Casimir bounds for Cr₆Mn₅ as an 11-site fragment of the square lattice

Sites 1, 2, 4, 5, 6, 9 are Cr³⁺ (s = 3/2); sites 3, 7, 8, 10, 11 are Mn²⁺ (s = 5/2). H = Σ J Sᵢ·Sⱼ over 14 bonds (model values, cm⁻¹):
J = 20 on 1–2, 1–4, 5–6, 5–9
J = 8 on 2–5, 4–5, 6–10, 9–10
J = 4 on 2–3, 3–6, 4–8, 6–7, 8–9, 9–11
Bound E₀, the lowest of its 3.2×10⁷ energies, by splitting H into solvable pieces.

Bounds are rounded outwards (lower ones down, upper ones up). Gaps, the slack and its shares come from the printed numbers.

If H is a sum of pieces, E₀ is at least the sum of their lowest eigenvalues. S(A) sums the spins on the sites A, so S(A)² = Σ s(s+1) + 2Σ Sᵢ·Sⱼ. Two such spins of sizes a and b, coupled to c (written a ⊗ b → c), have S(A)·S(B) = [c(c+1) − a(a+1) − b(b+1)]/2. Images are under (2 4)(3 8)(6 9)(7 11).

Minimizing each bond, E₀ ≥ −4×20×(3/2)×(3/2 + 1) − 6×4×(3/2)×(5/2 + 1) − 2×8×(3/2)×(3/2 + 1) − 2×8×(3/2)×(5/2 + 1) = −570. That would need S₅·S(2,4,6,9) = −4×3.75 = −15, below its minimum −10.5.

A star is a site with some of its neighbours. A linear program shares the couplings among stars:
  8 S₅·S(2,4,6,9) ≥ −8×(3/2)×(6 + 1) = −84
  4 S₆·S(3,5,7,10) ≥ −4×(3/2)×(9 + 1) = −60; likewise S₉·S(5,8,10,11)
  16 S₁·S(2,4) ≥ −16×(3/2)×(3 + 1) = −96
  4 S₂·S(1,3) ≥ −4×(3/2)×(4 + 1) = −30; likewise S₄·S(1,8)
  4 S₅·S(6,9) ≥ −4×(3/2)×(3 + 1) = −24
  4 S₆·S(5,10) ≥ −4×(3/2)×(4 + 1) = −30; likewise S₉·S(5,10)
Pairs in several pieces get their full J: 16 + 4 = 20 on 1–2; 8 + 3×4 = 20 on 5–6; 2×4 = 8 on 6–10 (and pairs equivalent by symmetry). So E₀ ≥ −84 − 2×60 − 96 − 2×30 − 24 − 2×30 = −444. Bicliques such as S(1,5)·S(2,4) gain nothing.

Any state's mean energy bounds E₀ from above. A collinear state with 2, 4, 6, 9 down satisfies every bond and gives −4×45 − 2×30 − 2×18 − 6×15 = −366. In a coupled state Sᵢ acts as gᵢS(A) (projection theorem), with g = 1 at first. Joining A to B adds the energy K times the product S(A)·S(B), where K = Σ J gᵢgⱼ over the bonds between them:
  Align S(2,4) to 3: g = 1/2.
  Align S(3,7,8,10,11) to 25/2: g = 1/5.
  Align S(6,9) to 3: g = 1/2.
  S₁ with S(2,4), 3/2 ⊗ 3 → 3/2: product (3.75 − 3.75 − 12)/2 = −6, K = 2×20×(1/2) = 20, energy −120; g scales by (3.75 − 6)/3.75 = −3/5 and 8/5.
  S(1,2,4) with S(6,9), 3/2 ⊗ 3 → 9/2: product (24.75 − 3.75 − 12)/2 = 4.5, K = 0, energy 0; g scales by (3.75 + 4.5)/24.75 = 1/3 and 2/3.
  S(1,2,4,6,9) with S₅, 9/2 ⊗ 3/2 → 3: product (12 − 24.75 − 3.75)/2 = −8.25, K = 2×8×(4/15) + 2×20×(1/3) = 17.6, energy −145.2; g scales by (24.75 − 8.25)/12 = 11/8 and −3/8.
  S(1,2,4,5,6,9) with S(3,7,8,10,11), 3 ⊗ 25/2 → 19/2: product (99.75 − 12 − 168.75)/2 = −40.5, K = 2×4×(1/5)×(11/30) + 4×4×(1/5)×(11/24) + 2×8×(1/5)×(11/24) = 3.52, energy −142.56.
So E₀ ≤ −120 − 145.2 − 142.56 = −407.76, with S = 19/2.

method | certified E₀ | relative gap to −421.50
14 bonds | ≥ −570.00 | 35%
+ 45 stars | ≥ −444.00 | 5.3%
+ 4 bicliques | ≥ −444.00 | 5.3%
+ mixtures of S(A)², S(B)², S(A)·S(B) on pairs, ≤ 6 connected sites, stars or bicliques (0.4 s) | ≥ −444.00 | 5.3%
SDP, ⟨O†O⟩ ≥ 0 for O linear in the spins (31 moments, <0.1 s) | ≥ −589.13 | 40%
SDP, O quadratic (827 moments, 0.9 s) | ≥ −422.45 | 0.23%
collinear | ≤ −366.00 | 13%
coupled | ≤ −407.76 | 3.3%
matrix-product state (80 multiplets kept, S = 19/2, 2 s) | ≤ −421.50 | 0

Uncertified ⟨Sᵢ·Sⱼ⟩, averaged over images, in the matrix-product state (coupled state in brackets): −2.93 (−3.00) on 1–2, −3.92 (−2.97) on 2–3, −2.24 (−2.20) on 2–5, −3.82 (−3.71) on 3–6, −2.71 (−2.75) on 5–6, −3.75 (−3.71) on 6–7, −4.26 (−3.71) on 6–10. The last split's slack, −421.5 + 444 = 22.5, divides among its pieces by how far their means in that state (from unrounded correlations) exceed their minima:
piece | mean | minimum | share with images
4 S₂·S(1,3) | −27.4 | −30 | 23%
8 S₅·S(2,4,6,9) | −79.25 | −84 | 21%
4 S₆·S(5,10) | −27.9 | −30 | 19%
4 S₆·S(3,5,7,10) | −58.17 | −60 | 16%
16 S₁·S(2,4) | −93.7 | −96 | 10%
4 S₅·S(6,9) | −21.7 | −24 | 10%
Rounding makes the shares total 99%.